Choosing operators to bound an observable: 8 electrons in 6 orbitals of formyl fluoride

Formyl fluoride (CHFO, SMILES O=CF). It lies in the xy plane. Bond lengths in Å: O–C 1.17; C–H 1.10. We keep 8 electrons in 6 atom-centred combinations of RHF/cc-pVDZ orbitals, and freeze the other 16. They are 1 = sp(O), 2 = sp(C→H), 3 = s(H), 4 = pz(O), 5 = pz(C), 6 = p(O).

Let a_p and b_p remove an up and a down electron from orbital p, and E_pq = a_p†a_q + b_p†b_q. Then H = Σ h_pq E_pq + ½ Σ (pq|rs) (E_pq E_rs − δ_qr E_ps) is defined by these rounded integrals, with h_pq = h_qp and (pq|rs) = (qp|rs) = (rs|pq). Any others are set to zero. That can drop small repulsion integrals, apart from their mean field, which we add to h. With that and the rounding, this H is only a model of the active space. Energies are in millihartree.
h11 = −4710, h22 = −3364, h33 = −2478, h44 = −4456, h55 = −3187, h66 = −4400, h12 = 35, h13 = −16, h16 = −6, h23 = −401, h26 = −128, h36 = 27, h45 = −146
(11|11) = 890, (11|22) = 308, (11|33) = 220, (11|44) = 745, (11|55) = 332, (11|66) = 711, (22|22) = 853, (22|33) = 511, (22|44) = 353, (22|55) = 636, (22|66) = 369, (33|33) = 786, (33|44) = 243, (33|55) = 378, (33|66) = 254, (44|44) = 815, (44|55) = 386, (44|66) = 706, (55|55) = 639, (55|66) = 387, (66|66) = 755
(12|12) = 2, (14|14) = 107, (15|15) = 4, (16|16) = 97, (23|23) = 16, (24|24) = 2, (25|25) = 77, (26|26) = 8, (35|35) = 4, (36|36) = 2, (45|45) = 7, (46|46) = 38, (56|56) = 4
(11|12) = 4, (11|13) = 7, (11|16) = −5, (11|23) = −7, (11|36) = 8, (11|45) = −17, (22|13) = −7, (22|16) = 5, (22|23) = 11, (22|26) = −22, (22|36) = −2, (22|45) = −12, (33|13) = −10, (33|16) = 7, (33|23) = 28, (33|26) = −12, (33|36) = 10, (33|45) = −6, (44|13) = 3, (44|16) = −3, (44|23) = −8, (44|26) = 8, (44|36) = 4, (44|45) = −7, (55|13) = −6, (55|16) = 2, (55|23) = −9, (55|26) = −6, (55|36) = −5, (55|45) = −2, (66|13) = 2, (66|16) = −3, (66|23) = −9, (66|26) = 10, (66|36) = 4, (66|45) = −4
(12|16) = −5, (13|16) = 3, (14|15) = −12, (14|24) = −4, (14|25) = 6, (14|35) = 2, (15|25) = −8, (16|26) = −3, (16|36) = 2, (23|26) = −2, (24|25) = −7, (24|56) = 2, (25|35) = 3, (25|46) = 4, (25|56) = −7, (26|45) = 4

E₀ is the lowest energy of this finite-basis H for 8 electrons with total spin 0. ⟨H⟩ is linear in the moments γ_pq = ⟨E_pq⟩ and Γ(pq|rs) = ⟨E_pq E_rs⟩ − δ_qr γ_ps, the spin-free one- and two-electron reduced density matrices (RDMs). As H is real, we can take the state to be real, with γ_pq = γ_qp and Γ(pq|rs) = Γ(rs|pq) = Γ(qp|sr). Minimizing ⟨H⟩ over all values of the moments that meet a chosen set of necessary conditions is a semidefinite program, and gives a lower bound (the variational 2-RDM method, or bootstrap).

Our operators are the excitations E_pq, the triplet excitations M_pq = √6 b_p†a_q, the singlet pairs S_pq = b_q a_p + b_p a_q, the triplet pairs T_pq = √6 a_q a_p, the hole pairs S† and T†, and c_p = √2 a_p and c†. The square roots only clear fractions. Averaging a state over all directions of its spin leaves γ and Γ unchanged, so we always do so, for trial states too. Then γ and Γ determine the averages of our operators' products. Normal ordering gives
⟨E_pq†E_rs⟩ = δ_pr γ_qs + Γ(qp|rs)
⟨S_pq†S_rs⟩ = Γ(pr|qs) + Γ(ps|qr)
⟨T_pq†T_rs⟩ = Γ(pr|qs) − Γ(ps|qr)
For holes, add 2δ_pq w_rs + 2δ_rs w_pq − δ_ps w_rq − δ_rq w_ps to each Γ(pq|rs), where w = δ − γ.

The N-representability conditions that we impose are:
- Sum rules, two for the number of electrons and one for the total spin: Σ γ_pp = 8, Σ_r Γ(pq|rr) = 7γ_pq and Σ_r Γ(pr|rq) = −2γ_pq.
- Box bounds: 0 ≤ γ_pp ≤ 2, 0 ≤ Γ(pp|qq) ≤ 4, and any other γ is within ±1 and Γ within ±2.
- ⟨A†A⟩ ≥ 0 for each single operator A above.
- The square O†O has ⟨O†O⟩ ≥ 0 for every real combination O of the operators in a chosen basis, so that their moment matrix ⟨A†B⟩ is positive semidefinite. It has a block for each type of operator, and the constant 1 counts as type E. Complete blocks give the P (S, T), Q (S†, T†) and G (E, M) conditions.

This H is small enough to diagonalize, so we do that first. To make a trial state, we take the main kets of the exact lowest state, and optimize and round their amplitudes. This trial state, which we don't normalize, gives an upper bound. In its kets, pq creates the singlet pair a_p†b_q† + a_q†b_p†, and pp creates a_p†b_p†.
ψ = 100|11 22 44 66⟩ + 97|11 23 44 66⟩ + 95|11 23 45 66⟩ + 88|11 22 45 66⟩ + 67|11 33 45 66⟩ + 66|11 33 44 66⟩ + 40|11 23 55 66⟩ + 37|11 22 55 66⟩ + 31|11 33 55 66⟩ − 30|11 22 36 44⟩ + 22|11 26 33 44⟩ − 19|11 22 36 45⟩ + 15|11 26 33 45⟩ + 7|13 22 44 66⟩ − 6|11 22 36 55⟩ + 6|11 25 34 66⟩ − 6|11 44 55 66⟩ + 5|11 22 33 44⟩ + 5|11 26 33 55⟩ − 5|12 33 44 66⟩ + 5|13 22 45 66⟩ − 4|12 33 45 66⟩ − 4|23 44 55 66⟩ − 3|22 44 55 66⟩ − 3|33 44 55 66⟩ + 2|11 22 33 45⟩ − 2|12 33 55 66⟩ + 2|13 22 55 66⟩ − |13 44 55 66⟩
Its energy is U ≈ −19511.295, and its correlation energy, counted from the determinant of its most occupied natural orbitals, is 45. The orbitals hold 2.00, 1.16, 0.90, 1.30, 0.70 and 1.95 electrons, each rounded separately. By the gap we mean U minus the lower bound, and by a gain or loss a rise or fall of the lower bound. We also solve with complete blocks beforehand, and use that bound and E₀ to judge our progress and decide when to stop.

We want to bound X = γ44 in the lowest state with this number and spin. It is the number of electrons in orbital 4, and is 1.297 in ψ. That lowest state has ⟨H⟩ ≤ U, so we add that to the conditions, and find the least and the greatest X that they allow. We start from 73 operators, add 14 by a greedy search for the energy's bound, and drop 21 that add little to it. That gives this basis:
Block E: all but E21, E26, E31, E34, E36, E41, E46, E51, E56, E64, E65 and E66
Block M: M22, M23, M25, M32, M33, M35, M42, M43, M44, M45, M52, M53, M54, M55, M62, M65
Block S: S22, S23, S24, S25, S33, S34, S35, S45, S55
Block S†: all but S12†, S13†, S14†, S15†, S16†, S36†, S46† and S56†
Block T†: T24†, T25†, T35†

We first find the interval that complete blocks allow, so that we can stop if ours gets nearly as narrow. At each step we look for single operators or groups of up to three that would rule out the solution at either end, and shortlist them by cheap estimates that use ψ. We try each candidate by solving for both ends again, and keep the one that narrows the interval most per operator. Those that we show or work through are picked afterwards: the winner, the best for each end and for the energy, and a sample that favours the better ones. We give each with the lowest eigenvalue that its block would have at each end's solution, and with what it would gain for the energy's own lower bound. The ends are rounded outwards, and their rises and falls follow from the rounded ends. Choices are made before rounding, and ties or very near ties are broken arbitrarily. Gains, losses and computed bounds follow from the rounded gaps, so a very small gain or loss shows as zero. Moments, matrix entries, weights and other diagnostics are each rounded from unrounded values, so they can disagree in the last digits, or show as zero when small. Numbers are computed in floating point unless they are called proved. Proved bounds are also rounded outwards, and the proof rounds U up. By the minimizer we mean the optimal moments, taken near their analytic centre if they aren't unique.

Step 1. Now 1.089 ≤ X ≤ 1.532, and the gap is 19.98. We try 26 candidates, and show 6.
The solution with the least X has Γ(13|23) = 0.09 (0.02 in ψ; coefficient 0 in ⟨H⟩) and Γ(12|22) = −0.07 (−0.03 in ψ; coefficient 0 in ⟨H⟩). For A = S12†, B = S22† and C = S33†,
⟨A†A⟩ = 2 − γ11 − γ22 + Γ(11|22) + Γ(12|21) = 0.00
⟨A†B⟩ = −2γ12 + 2Γ(12|22) = 0.00, ⟨B†B⟩ = 4 − 4γ22 + 2Γ(22|22) = 0.57
⟨A†C⟩ = 2Γ(13|23) = 0.17, ⟨B†C⟩ = 2Γ(23|23) = 0.74, ⟨C†C⟩ = 4 − 4γ33 + 2Γ(33|33) = 0.97
So O = A + 0.7B − 0.6C has ⟨O†O⟩ = −0.20, against 0.005 in ψ.
add | eigenvalue at the least X | at the greatest | rise of the least X | fall of the greatest | gain for the energy
E26 | −0.032 | −0.061 | 0.031 | 0.046 | 5.93
E34, E65 | −0.12 | −0.11 | 0.001 | 0.001 | 0.16
E36 | −0.034 | −0.054 | 0.027 | 0.037 | 5.06
M11 | −0.034 | −0.013 | 0.005 | 0.002 | 0.77
S12† | −0.13 | −0.12 | 0.014 | 0.012 | 2.41
S13† | −0.10 | −0.091 | 0.013 | 0.011 | 2.18
We keep E26, which moves an electron from p(O) to sp(C→H).

Step 2. Now 1.120 ≤ X ≤ 1.486, and the gap is 14.05. We try 24 candidates, and show 5.
The solution with the least X has Γ(13|33) = 0.10 (0.03 in ψ; coefficient −20 in ⟨H⟩, counting every term with this moment) and Γ(12|32) = −0.053 (−0.023 in ψ; coefficient 0 in ⟨H⟩). For A = S13†, B = S22† and C = S33†,
⟨A†A⟩ = 2 − γ11 − γ33 + Γ(11|33) + Γ(13|31) = 0.01
⟨A†B⟩ = 2Γ(12|32) = −0.11, ⟨B†B⟩ = 4 − 4γ22 + 2Γ(22|22) = 0.57
⟨A†C⟩ = −2γ13 + 2Γ(13|33) = −0.02, ⟨B†C⟩ = 2Γ(23|23) = 0.74, ⟨C†C⟩ = 4 − 4γ33 + 2Γ(33|33) = 0.98
So O = A + 0.8B − 0.6C has ⟨O†O⟩ = −0.13, against 0.012 in ψ.
add | at the least | at the greatest | rise | fall | energy
E36 | −0.059 | −0.083 | 0.008 | 0.011 | 1.33
E51 | −0.0067 | −0.0056 | 0.003 | 0.001 | 0.32
S13† | −0.090 | −0.095 | 0.015 | 0.014 | 2.17
T56† | −0.066 | −0.043 | 0.002 | 0.001 | 0.26
c1†, c2†, c3† | −0.019 | −0.020 | 0.003 | 0.002 | 0.35
We keep S13†, which puts a singlet pair into sp(O) and s(H).

Step 3. Now 1.135 ≤ X ≤ 1.472, and the gap is 11.88. We try 26 candidates, and show 6.
The solution with the greatest X has γ44 = 1.47 (1.30 in ψ) and γ36 = −0.28 (−0.23 in ψ; coefficient 54 in ⟨H⟩). For A = T46†, B = T34†, C = T35† and D = T56†,
⟨A†A⟩ = 6 − 3γ44 − 3γ66 + Γ(44|66) − Γ(46|64) = 0.01
⟨A†B⟩ = 3γ36 + Γ(34|46) − Γ(36|44) = −0.26, ⟨B†B⟩ = 6 − 3γ33 − 3γ44 + Γ(33|44) − Γ(34|43) = 0.91
⟨A†C⟩ = Γ(34|56) − Γ(36|54) = 0.21, ⟨B†C⟩ = −3γ45 + Γ(33|45) − Γ(34|53) = −1.39, ⟨C†C⟩ = 6 − 3γ33 − 3γ55 + Γ(33|55) − Γ(35|53) = 2.37
⟨A†D⟩ = −3γ45 + Γ(45|66) − Γ(46|65) = −0.09, ⟨B†D⟩ = Γ(35|46) − Γ(36|45) = 0.26, ⟨C†D⟩ = 3γ36 + Γ(35|56) − Γ(36|55) = −0.56, ⟨D†D⟩ = 6 − 3γ55 − 3γ66 + Γ(55|66) − Γ(56|65) = 0.19
So O = A + 0.7B + 0.4C + 0.4D has ⟨O†O⟩ = −0.21, against 0.046 in ψ.
add | at the least | at the greatest | rise | fall | energy
E46 | −0.027 | −0.039 | 0.001 | 0.001 | 0.18
E64 | −0.079 | −0.066 | 0.000 | 0.000 | 0.00
S26 | −0.043 | −0.066 | 0.005 | 0.008 | 0.84
S36 | −0.036 | −0.060 | 0.000 | 0.005 | 0.27
T15† | −0.021 | −0.037 | 0.000 | 0.001 | 0.12
T34†, T46†, T56† | −0.11 | −0.12 | 0.008 | 0.010 | 1.38
We keep S26, which takes a singlet pair from sp(C→H) and p(O).

Step 4. Now 1.140 ≤ X ≤ 1.464, and the gap is 11.04. We try 24 candidates, and show 7.
The solution with the greatest X has γ55 = 0.55 (0.70 in ψ) and Γ(26|44) = 0.37 (0.28 in ψ; coefficient 16 in ⟨H⟩). For A = E26, B = E36, C = E45 and D = E44,
⟨A†A⟩ = γ66 + Γ(26|62) = 0.850
⟨A†B⟩ = Γ(26|63) = −0.965, ⟨B†B⟩ = γ66 + Γ(36|63) = 1.145
⟨A†C⟩ = Γ(26|54) = 0.102, ⟨B†C⟩ = Γ(36|54) = −0.220, ⟨C†C⟩ = γ55 + Γ(45|54) = 1.015
⟨A†D⟩ = Γ(26|44) = 0.375, ⟨B†D⟩ = Γ(36|44) = −0.426, ⟨C†D⟩ = γ45 + Γ(44|45) = 1.507, ⟨D†D⟩ = γ44 + Γ(44|44) = 2.45
So O = A + 0.8B + 0.8C − 0.5D has ⟨O†O⟩ = −0.057, against 0.12 in ψ.
add | at the least | at the greatest | rise | fall | energy
E36 | −0.036 | −0.058 | 0.004 | 0.009 | 0.85
E51 | −0.0056 | −0.0037 | 0.002 | 0.001 | 0.22
M15, M24, M34 | −0.15 | −0.22 | 0.002 | 0.002 | 0.30
S36 | −0.0072 | −0.017 | 0.002 | 0.006 | 0.45
S12† | −0.014 | −0.014 | 0.002 | 0.003 | 0.32
T15† | −0.017 | −0.032 | 0.000 | 0.001 | 0.08
T34†, T46† | −0.064 | −0.10 | 0.002 | 0.007 | 0.59
We keep E36, which moves an electron from p(O) to s(H).

Step 5. Now 1.144 ≤ X ≤ 1.455, and the gap is 10.19. We try 23 candidates, and show 7.
The solution with the least X has γ55 = 0.86 (0.70 in ψ) and Γ(23|44) = 1.07 (1.22 in ψ; coefficient −16 in ⟨H⟩). For A = T56†, B = T24† and C = T34†,
⟨A†A⟩ = 6 − 3γ55 − 3γ66 + Γ(55|66) − Γ(56|65) = 0.10
⟨A†B⟩ = Γ(25|46) − Γ(26|45) = −0.327, ⟨B†B⟩ = 6 − 3γ22 − 3γ44 + Γ(22|44) − Γ(24|42) = 1.09
⟨A†C⟩ = Γ(35|46) − Γ(36|45) = 0.25, ⟨B†C⟩ = −3γ23 + Γ(23|44) − Γ(24|43) = −1.22, ⟨C†C⟩ = 6 − 3γ33 − 3γ44 + Γ(33|44) − Γ(34|43) = 1.44
So O = A + 0.9B + 0.6C has ⟨O†O⟩ = −0.10, against 0.030 in ψ.
add | at the least | at the greatest | rise | fall | energy
E21 | −0.010 | −0.013 | 0.004 | 0.004 | 0.51
E31 | −0.016 | −0.020 | 0.005 | 0.005 | 0.65
E34, E65 | −0.075 | −0.10 | 0.004 | 0.002 | 0.47
E41 | −0.0077 | −0.0047 | 0.003 | 0.001 | 0.25
S66 | −0.0042 | −0.0051 | 0.001 | 0.001 | 0.11
S46† | −0.065 | −0.089 | 0.003 | 0.001 | 0.26
T34†, T56† | −0.060 | −0.058 | 0.000 | 0.000 | 0.00
We keep E31, which moves an electron from sp(O) to s(H).

Step 6. Now 1.149 ≤ X ≤ 1.450, and the gap is 9.54. We try 21 candidates, and show 6.
The solution with the least X has Γ(44|66) = 2.22 (2.52 in ψ) and Γ(46|64) = −1.12 (−1.26 in ψ; coefficient 38 in ⟨H⟩). For A = T46†, B = T56† and C = T34†,
⟨A†A⟩ = 6 − 3γ44 − 3γ66 + Γ(44|66) − Γ(46|64) = 0.038
⟨A†B⟩ = −3γ45 + Γ(45|66) − Γ(46|65) = −0.085, ⟨B†B⟩ = 6 − 3γ55 − 3γ66 + Γ(55|66) − Γ(56|65) = 0.10
⟨A†C⟩ = 3γ36 + Γ(34|46) − Γ(36|44) = −0.24, ⟨B†C⟩ = Γ(35|46) − Γ(36|45) = 0.25, ⟨C†C⟩ = 6 − 3γ33 − 3γ44 + Γ(33|44) − Γ(34|43) = 1.43
So O = A + 0.5B + 0.1C has ⟨O†O⟩ = −0.031, against 0.0091 in ψ.
add | at the least | at the greatest | rise | fall | energy
E21 | −0.021 | −0.025 | 0.003 | 0.003 | 0.40
E41 | −0.0064 | −0.0038 | 0.003 | 0.002 | 0.26
M63 | −0.29 | −0.31 | 0.001 | 0.001 | 0.11
S36 | −0.0025 | −0.0042 | 0.001 | 0.001 | 0.10
T34†, T46†, T56† | −0.089 | −0.11 | 0.007 | 0.011 | 1.18
T46† | −0.059 | −0.085 | 0.001 | 0.003 | 0.20
We keep E21, which moves an electron from sp(O) to sp(C→H).

Step 7. Now 1.152 ≤ X ≤ 1.447, and the gap is 9.14. We try 22 candidates, and show 8.
The solution with the least X has Γ(44|66) = 2.23 (2.52 in ψ) and Γ(46|64) = −1.12 (−1.26 in ψ; coefficient 38 in ⟨H⟩). For A = T46†, B = T56† and C = T34†,
⟨A†A⟩ = 6 − 3γ44 − 3γ66 + Γ(44|66) − Γ(46|64) = 0.037
⟨A†B⟩ = −3γ45 + Γ(45|66) − Γ(46|65) = −0.087, ⟨B†B⟩ = 6 − 3γ55 − 3γ66 + Γ(55|66) − Γ(56|65) = 0.10
⟨A†C⟩ = 3γ36 + Γ(34|46) − Γ(36|44) = −0.24, ⟨B†C⟩ = Γ(35|46) − Γ(36|45) = 0.25, ⟨C†C⟩ = 6 − 3γ33 − 3γ44 + Γ(33|44) − Γ(34|43) = 1.43
So O = A + 0.5B + 0.1C has ⟨O†O⟩ = −0.034, against 0.0091 in ψ.
add | at the least | at the greatest | rise | fall | energy
E34, E64, E65 | −0.10 | −0.11 | 0.005 | 0.004 | 0.57
E34, E65 | −0.082 | −0.10 | 0.004 | 0.003 | 0.54
E41 | −0.0072 | −0.0051 | 0.002 | 0.002 | 0.24
E51 | −0.0048 | −0.0033 | 0.002 | 0.002 | 0.21
M12 | −0.019 | −0.017 | 0.001 | 0.001 | 0.11
M24 | −0.014 | −0.011 | 0.002 | 0.002 | 0.23
S44 | −0.025 | −0.0012 | 0.000 | 0.000 | 0.03
T34†, T46†, T56† | −0.091 | −0.11 | 0.007 | 0.011 | 1.16
We keep T34†, T46† and T56†.

Step 8. Now 1.159 ≤ X ≤ 1.436, and the gap is 7.98. We try 21 candidates, and show 7.
The solution with the least X has Γ(44|66) = 2.25 (2.52 in ψ) and γ55 = 0.85 (0.70 in ψ). For A = S46†, B = S25† and C = S35†,
⟨A†A⟩ = 2 − γ44 − γ66 + Γ(44|66) + Γ(46|64) = 0.007
⟨A†B⟩ = Γ(24|56) + Γ(26|54) = 0.050, ⟨B†B⟩ = 2 − γ22 − γ55 + Γ(22|55) + Γ(25|52) = 0.408
⟨A†C⟩ = Γ(34|56) + Γ(36|54) = −0.080, ⟨B†C⟩ = −γ23 + Γ(23|55) + Γ(25|53) = −0.536, ⟨C†C⟩ = 2 − γ33 − γ55 + Γ(33|55) + Γ(35|53) = 0.708
So O = A + 0.6B + 0.6C has ⟨O†O⟩ = −0.013, against 0.011 in ψ.
add | at the least | at the greatest | rise | fall | energy
E34 | −0.048 | −0.057 | 0.007 | 0.004 | 0.57
M12 | −0.019 | −0.019 | 0.001 | 0.001 | 0.16
M13 | −0.071 | −0.092 | 0.002 | 0.003 | 0.25
M15, M64 | −0.030 | −0.050 | 0.000 | 0.003 | 0.11
M46 | −0.012 | −0.019 | 0.000 | 0.001 | 0.09
S12† | −0.016 | −0.032 | 0.003 | 0.005 | 0.43
S46† | −0.013 | −0.015 | 0.004 | 0.008 | 0.59
We keep S46†, which puts a singlet pair into pz(O) and p(O).

Step 9. Now 1.163 ≤ X ≤ 1.428, and the gap is 7.39. We try 23 candidates, and show 11.
The solution with the greatest X has γ44 = 1.43 (1.30 in ψ). For A = T14†, B = T25† and C = T35†,
⟨A†A⟩ = 6 − 3γ11 − 3γ44 + Γ(11|44) − Γ(14|41) = 0
⟨A†B⟩ = Γ(12|45) − Γ(15|42) = −0.101, ⟨B†B⟩ = 6 − 3γ22 − 3γ55 + Γ(22|55) − Γ(25|52) = 1.76
⟨A†C⟩ = Γ(13|45) − Γ(15|43) = 0.055, ⟨B†C⟩ = −3γ23 + Γ(23|55) − Γ(25|53) = −2.01, ⟨C†C⟩ = 6 − 3γ33 − 3γ55 + Γ(33|55) − Γ(35|53) = 2.33
So O = A + 0.6B + 0.5C has ⟨O†O⟩ = −0.056, against 0.020 in ψ.
add | at the least | at the greatest | rise | fall | energy
T14† | −0.031 | −0.050 | 0.003 | 0.006 | 0.63
E34 | −0.041 | −0.051 | 0.007 | 0.003 | 0.59
E41 | −0.0073 | −0.0082 | 0.003 | 0.002 | 0.30
E51 | −0.0049 | −0.0040 | 0.002 | 0.002 | 0.26
M11 | −0.010 | −0.0049 | 0.001 | 0.001 | 0.15
M12 | −0.016 | −0.017 | 0.001 | 0.001 | 0.12
M14, M15, M41 | −0.045 | −0.046 | 0.004 | 0.006 | 0.72
M15, M64 | −0.037 | −0.046 | 0.000 | 0.002 | 0.15
M66 | −0.0049 | −0.0037 | 0.001 | 0.001 | 0.15
S14† | −0.032 | −0.044 | 0.002 | 0.002 | 0.26
T26†, T45† | −0.059 | −0.048 | 0.001 | 0.000 | 0.09
We keep T14†, which puts a triplet pair into sp(O) and pz(O).

Step 10. Now 1.166 ≤ X ≤ 1.422, and the gap is 6.76. We try 23 candidates, and show 7.
The solution with the least X has γ44 = 1.167 (1.30 in ψ), Γ(25|52) = −0.532 (−0.43 in ψ; coefficient 77 in ⟨H⟩), γ45 = 0.910, γ55 = 0.837, Γ(24|42) = −0.612, Γ(24|43) = −0.559, Γ(24|52) = −0.534, Γ(25|43) = −0.422 and Γ(34|43) = −0.588. For O = E34 + 0.8 E25 + 0.5 E24,
⟨O†O⟩ = [γ44 + Γ(34|43)] + 0.64[γ55 + Γ(25|52)] + 0.25[γ44 + Γ(24|42)] + 1.6Γ(25|43) + Γ(24|43) + 0.8[γ45 + Γ(24|52)] = 0.579 + 0.195 + 0.139 − 0.675 − 0.559 + 0.301 = −0.020, against 0.023 in ψ.
add | at the least | at the greatest | rise | fall | energy
E34 | −0.016 | −0.0089 | 0.007 | 0.003 | 0.50
S36 | −0.0033 | −0.0048 | 0.001 | 0.001 | 0.07
S12† | −0.015 | −0.022 | 0.003 | 0.004 | 0.33
S14† | −0.0059 | −0.0093 | 0.002 | 0.003 | 0.23
S15† | −0.018 | −0.013 | 0.000 | 0.001 | 0.01
T23, T26, T45 | −0.012 | −0.016 | 0.000 | 0.001 | 0.01
T23†, T26†, T45† | −0.055 | −0.059 | 0.002 | 0.002 | 0.20
We keep E34, which moves an electron from pz(O) to s(H).

Step 11. Now 1.173 ≤ X ≤ 1.419, and the gap is 6.26. We try 23 candidates, and show 7.
The solution with the least X has γ55 = 0.83 (0.70 in ψ) and Γ(15|25) = 0.031 (0.003 in ψ; coefficient −16 in ⟨H⟩). For A = S12†, B = S55† and C = S45†,
⟨A†A⟩ = 2 − γ11 − γ22 + Γ(11|22) + Γ(12|21) = 0.003
⟨A†B⟩ = 2Γ(15|25) = 0.062, ⟨B†B⟩ = 4 − 4γ55 + 2Γ(55|55) = 1.025
⟨A†C⟩ = Γ(14|25) + Γ(15|24) = −0.056, ⟨B†C⟩ = −2γ45 + 2Γ(45|55) = −1.154, ⟨C†C⟩ = 2 − γ44 − γ55 + Γ(44|55) + Γ(45|54) = 1.311
So O = A − 0.6B − 0.5C has ⟨O†O⟩ = −0.011, against 0.033 in ψ.
add | at the least | at the greatest | rise | fall | energy
E51 | −0.0053 | −0.0048 | 0.004 | 0.002 | 0.30
E64 | −0.018 | −0.015 | 0.002 | 0.002 | 0.21
M12 | −0.012 | −0.0077 | 0.001 | 0.001 | 0.10
M13 | −0.015 | −0.016 | 0.002 | 0.003 | 0.28
S36 | −0.0040 | −0.0055 | 0.001 | 0.001 | 0.09
S12† | −0.013 | −0.022 | 0.003 | 0.004 | 0.37
S14† | −0.0077 | −0.011 | 0.003 | 0.002 | 0.24
We keep S12†, which puts a singlet pair into sp(O) and sp(C→H).

Step 12. Now 1.176 ≤ X ≤ 1.415, and the gap is 5.89. We try 25 candidates, and show 9.
The solution with the least X has γ55 = 0.83 (0.70 in ψ) and Γ(15|51) = −0.83 (−0.70 in ψ; coefficient 4 in ⟨H⟩). For A = S15† and B = S46†,
⟨A†A⟩ = 2 − γ11 − γ55 + Γ(11|55) + Γ(15|51) = 0.001
⟨A†B⟩ = Γ(14|56) + Γ(16|54) = 0.018, ⟨B†B⟩ = 2 − γ44 − γ66 + Γ(44|66) + Γ(46|64) = 0.012
So O = A − 0.7B has ⟨O†O⟩ = −0.018, against 0.0014 in ψ.
add | at the least | at the greatest | rise | fall | energy
E51 | −0.0047 | −0.0035 | 0.003 | 0.002 | 0.26
M11 | −0.0041 | −0.0023 | 0.000 | 0.001 | 0.03
M13 | −0.015 | −0.011 | 0.001 | 0.001 | 0.14
M14 | −0.017 | −0.011 | 0.000 | 0.000 | 0.00
M63 | −0.0061 | −0.013 | 0.000 | 0.003 | 0.13
M64 | −0.014 | −0.015 | 0.000 | 0.001 | 0.07
S11, S36, S44 | −0.0070 | −0.0082 | 0.002 | 0.002 | 0.20
S15† | −0.014 | −0.0085 | 0.001 | 0.000 | 0.06
S56† | −0.010 | −0.012 | 0.001 | 0.003 | 0.19
We keep E51, which moves an electron from sp(O) to pz(C).

Step 13. Now 1.179 ≤ X ≤ 1.413, and the gap is 5.63. We try 26 candidates, and show 8.
The solution with the least X has Γ(11|44) = 2.35 (2.59 in ψ) and γ55 = 0.83 (0.70 in ψ). For A = S14†, B = S56† and C = S25†,
⟨A†A⟩ = 2 − γ11 − γ44 + Γ(11|44) + Γ(14|41) = 0
⟨A†B⟩ = Γ(15|46) + Γ(16|45) = 0.015, ⟨B†B⟩ = 2 − γ55 − γ66 + Γ(55|66) + Γ(56|65) = 0.034
⟨A†C⟩ = Γ(12|45) + Γ(15|42) = 0.004, ⟨B†C⟩ = −γ26 + Γ(25|56) + Γ(26|55) = −0.123, ⟨C†C⟩ = 2 − γ22 − γ55 + Γ(22|55) + Γ(25|52) = 0.43
So O = A − B − 0.3C has ⟨O†O⟩ = −0.034, against 0.0028 in ψ.
add | at the least | at the greatest | rise | fall | energy
M12 | −0.022 | −0.011 | 0.002 | 0.001 | 0.08
M15 | −0.0041 | −0.010 | 0.001 | 0.001 | 0.03
M63 | −0.0062 | −0.013 | 0.001 | 0.003 | 0.13
S14†, S56† | −0.018 | −0.014 | 0.005 | 0.006 | 0.48
S56† | −0.0086 | −0.011 | 0.002 | 0.003 | 0.21
T23, T26, T45 | −0.0076 | −0.0026 | 0.001 | 0.000 | 0.01
T23†, T45† | −0.012 | −0.010 | 0.003 | 0.001 | 0.14
T26†, T45† | −0.056 | −0.053 | 0.001 | 0.001 | 0.08
We keep S14† and S56†.

Step 14. Now 1.184 ≤ X ≤ 1.407, and the gap is 5.15. We try 26 candidates, and show 9.
The solution with the greatest X has Γ(11|55) = 1.19 (1.41 in ψ) and γ44 = 1.41 (1.30 in ψ). For A = T15†, B = T46† and C = T24†,
⟨A†A⟩ = 6 − 3γ11 − 3γ55 + Γ(11|55) − Γ(15|51) = 0.006
⟨A†B⟩ = Γ(14|56) − Γ(16|54) = −0.0117, ⟨B†B⟩ = 6 − 3γ44 − 3γ66 + Γ(44|66) − Γ(46|64) = 0.032
⟨A†C⟩ = Γ(12|54) − Γ(14|52) = −0.083, ⟨B†C⟩ = 3γ26 + Γ(24|46) − Γ(26|44) = 0.151, ⟨C†C⟩ = 6 − 3γ22 − 3γ44 + Γ(22|44) − Γ(24|42) = 0.73
So O = A − 0.6B + 0.2C has ⟨O†O⟩ = −0.0087, against 0.00039 in ψ.
add | at the least | at the greatest | rise | fall | energy
E65 | −0.014 | −0.017 | 0.001 | 0.002 | 0.13
M12 | −0.0065 | −0.0037 | 0.001 | 0.001 | 0.08
M15, M46 | −0.0049 | −0.011 | 0.000 | 0.000 | 0.01
M24 | −0.0011 | −0.00074 | 0.000 | 0.000 | 0.02
M26, M36 | −0.0071 | −0.0094 | 0.002 | 0.003 | 0.23
M46 | −0.0039 | −0.0022 | 0.000 | 0.000 | 0.01
S11 | −0.0015 | −0.0016 | 0.000 | 0.001 | 0.04
S15† | −0.0071 | −0.0066 | 0.002 | 0.002 | 0.20
T15† | −0.0058 | −0.0079 | 0.003 | 0.005 | 0.33
We keep T15†, which puts a triplet pair into sp(O) and pz(C).

We have added 17 operators. We stop here to keep the program small. A greedy search for the energy's bound, in which we allow larger groups, would have added E26, E31, E34, E36, E41, E51, M12, S26, S36, S12†, S16†, S46†, S56†, T14†, T15†, T46† and T56† instead.
basis | least X | greatest X | energy's gap
chosen for X | 1.187 | 1.402 | 4.82
chosen for the energy | 1.192 | 1.400 | 4.47
complete | 1.216 | 1.371 | 2.485

For a proof, we bound H + fX from below with our basis, where 1/|f| is about the multiplier of the energy condition at each end. The certificates, rounded to rational numbers and verified in exact arithmetic, prove that in every state with this number and spin:
⟨H⟩ + 91X ≥ −19403.27, so ⟨H⟩ ≤ −19511.29 gives X ≥ 1.187.
⟨H⟩ − 89X ≥ −19636.06, so ⟨H⟩ ≤ −19511.29 gives X ≤ 1.402.
So we have proved 1.187 ≤ X ≤ 1.402 in the lowest state of this H with this number and spin. The exact state from our earlier diagonalization has X ≈ 1.295.